BeB⁸⁺ at a bond length of 2.5, 4dδ state: a lower bound for an excited state, by cutting at its nodes

An electron moves around two fixed nuclei on the z axis: A, of charge 5, at z = −1.25, and B, of charge 4, at z = 1.25. The boron nucleus is A, not B. The electron's distances are a from A and b from B. In atomic units, without the constant Coulomb energy between A and B,
  H = −∇²/2 + V, with V = −5/a − 4/b.
Use the prolate spheroidal coordinates λ = 2(a + b)/5 and μ = 2(a − b)/5, and let p = λ² − μ², so that λ ≥ 1, −1 ≤ μ ≤ 1 and V = 4μ/(5p) − 36λ/(5p). The eigenfunctions with angular momentum 2 about the axis can be taken to be (x + iy)² times a function of λ times a function of μ. E is the energy of the one with one node in λ and no nodes in μ, named here by its united-atom limit. Numerically, E ≈ −1.80991 (computed). The task is to prove E ≥ −1.811 without a basis set.

With the factor (x + iy)² taken out, 3.125p(H + 1.811) acts as the sum of
  L = −(λ² − 1)∂²/∂λ² − 6λ∂/∂λ + 5.659375λ² − 22.5λ and
  M = −(1 − μ²)∂²/∂μ² + 6μ∂/∂μ + 2.5μ − 5.659375μ².
Let F be L's eigenvalue with one node, and G be M's with no nodes. If −1.811 is replaced by a higher energy, F + G falls, because p > 0, and it vanishes at E. So the claim is that F + G ≥ 0. Numerically F ≈ 1.1046 and G ≈ −1.0874, so the two lower bounds can afford to lose 0.0172 between them.

To bound an eigenvalue with n nodes, cut the range at any n points. Vanishing there is n conditions, so by the min–max principle the eigenvalue is at least the lowest of the pieces' own lowest eigenvalues, for functions that vanish at the cuts. Nothing is lost if the cuts are at the true nodes. By Barta's inequality, a piece's lowest eigenvalue is at least the infimum of w = Lφ/φ, or Mφ/φ, for any smooth φ that is positive inside it. Take φ to be exp(−S) times a factor that vanishes at the cuts, with separate coefficients in S on each piece. Each round works on one variable, and first tries moving its cuts, if any are free to move. If there are none, or that wins back too little of the loss, it adds a term instead. The terms to try are drawn at random from a short list, with some constants sized from the computed mean of λ on its outermost piece. They are judged by the total over the pieces, since moving the cuts can share out a gain. Optimized values are only computed. The losses come from the printed numbers, as does the final percentage, which is rounded up.

A hydrogen-like 4d orbital with this energy has its radial node at r ≈ 1.58. At that distance from the axis in the midplane, λ = √(1 + 0.64r²), so first cut at λ = 1.6. With only λ in S, some piece has no bound (computed), so include ln(λ) too.
On 1 ≤ λ ≤ 1.6, with φ = (1.6 − λ) exp(−αλ − β ln(λ)),
  w = −β(λ² − 1)/λ² + 6β + (6α − 22.5)λ + 5.659375λ² − 2β(λ² − 1)/(λ(1.6 − λ)) − 2α(λ² − 1)/(1.6 − λ) + 6λ/(1.6 − λ) − (β/λ + α)²(λ² − 1).
The best choice is α ≈ 3.25 and β ≈ −0.447, for which inf w ≈ 10.0.
On λ ≥ 1.6, with φ = (λ − 1.6) exp(−αλ − β ln(λ)),
  w = −β(λ² − 1)/λ² + 6β + (6α − 22.5)λ + 5.659375λ² + 2β(λ² − 1)/(λ(λ − 1.6)) + 2α(λ² − 1)/(λ − 1.6) − 6λ/(λ − 1.6) − (β/λ + α)²(λ² − 1).
The best choice is α ≈ 1.32 and β ≈ 2.82, for which inf w ≈ −6.5.

μ needs no cut.
On −1 ≤ μ ≤ 1, with φ = exp(−αμ),
  w = −α²(1 − μ²) + (2.5 − 6α)μ − 5.659375μ².
The best choice is α ≈ 0.417, for which inf w ≈ −5.7.

Round 1. The bounds lose 7.6 on F and 4.6 on G, so work on F. The lowest piece is λ ≥ 1.6. A piece's level rises as it shrinks, so adjust the cut numerically, towards equal bounds. Rounded, the new cut is at λ = 1.946, and inf w on the pieces is 1.072 and 1.079.

Round 2. The bounds lose 0.033 on F and 4.6 on G, so work on G. The best S is about 0.417μ, for which w is −4.6, −1.5, −0.2, −1.1 and −3.7 at μ = −0.9, −0.5, 0, 0.4 and 0.8. Try another term in S:
  term | inf w
  1/(2 − μ) | −1.522
  μ³ | −5.659
  ln(2 − μ) | −1.276
Keep ln(2 − μ), so that S = αμ + β ln(2 − μ).

Round 3. The bounds lose 0.033 on F and 0.19 on G, so work on G. The best S is about 2.5472μ + 4.2 ln(2 − μ), for which w is −1.22, −1.13, −1.25, −1.10 and 1.57 at μ = −0.9, −0.5, 0, 0.4 and 0.8. Try another term in S:
  term | inf w
  ln(2 + μ) | −1.158
  μ⁶ | −1.231
  μ⁴ | −1.220
  1/(2 − μ) | −1.117
Keep 1/(2 − μ), so that S = αμ + β ln(2 − μ) + γ/(2 − μ).

Round 4. The bounds lose 0.033 on F and 0.030 on G, so work on F. An attempt to move the cut gains little. The piece whose bound is furthest below its own computed level is λ ≥ 1.946, where the best S is about 2.32963λ − 0.457 ln(λ), for which w is 1.186, 1.112, 1.113, 2.961 and 15.629 at λ = 2, 2.6, 3.6, 6.3 and 11.5. Try another term in S:
  term | inf w on each piece
  ln(5 + λ) | 1.0899, 1.0984
  1/λ | 1.0919, 1.1177
  1/(5 + λ) | 1.0905, 1.1162
  1/(1 + λ) | 1.0910, 1.0949
  ln(1 + λ) | 1.0918, 1.1163
Keep 1/λ, which has the highest total, so that S = αλ + β ln(λ) + γ/λ.

Round 5. The bounds lose 0.013 on F and 0.030 on G, so work on G. The best S is about 3.1345μ + 7.075 ln(2 − μ) + 3.6/(2 − μ), for which w is −1.114, −1.108, −1.116, −1.048 and −0.661 at μ = −0.9, −0.5, 0, 0.4 and 0.8. Try another term in S:
  term | inf w
  μ⁴ | −1.1142
  1/(2 + μ) | −1.1118
  μ³ | −1.1072
  μ⁶ | −1.1152
Keep μ³, so that S = αμ + β ln(2 − μ) + γ/(2 − μ) + δμ³.

Round 6. The bounds lose 0.013 on F and 0.020 on G, so work on G. The best S is about 2.9465μ + 6.403 ln(2 − μ) + 3.06/(2 − μ) + 0.018μ³, for which w is −1.010, −1.107, −1.096, −1.090 and −0.833 at μ = −0.9, −0.5, 0, 0.4 and 0.8. Try another term in S:
  term | inf w
  1/(2 + μ) | −1.1017
  ln(1 + μ²) | −1.0913
  μ⁴ | −1.0946
Keep ln(1 + μ²), so that S = αμ + β ln(2 − μ) + γ/(2 − μ) + δμ³ + η ln(1 + μ²).

Round 7. The bounds lose 0.013 on F and 0.0039 on G, so work on F. The lowest piece is 1 ≤ λ ≤ 1.946. A piece's level rises as it shrinks, so adjust the cut numerically, towards equal bounds. Rounded, the new cut is at λ = 1.9453, and inf w on the pieces is 1.1038 and 1.1040.

The bounds are now about 1.1038 and −1.0913, whose sum is safely positive. So it is enough to prove F ≥ 1.1 and G ≥ −1.1. On each piece, try subsets of the terms, and keep the fewest that leave room for rounding. Round their coefficients one at a time, optimizing the rest again. With these rounded coefficients, each piece's inequality is one for a polynomial on an interval, and is proved by Bernstein subdivision:
  1 ≤ λ ≤ 1.9453: φ = (1.9453 − λ) exp(−S) with S = 2.344λ − 0.56 ln(λ) − 0.15/λ gives w ≥ 1.1
  λ ≥ 1.9453: φ = (λ − 1.9453) exp(−S) with S = 2.3726λ − 0.67 ln(λ) − 0.26/λ gives w ≥ 1.1
  −1 ≤ μ ≤ 1: φ = exp(−S) with S = 2.394μ + 4.76 ln(2 − μ) + 2/(2 − μ) + 0.03μ³ − 0.07 ln(1 + μ²) gives w ≥ −1.1
Hence F + G ≥ 0, and E ≥ −1.811, which is within 0.061% of the computed E.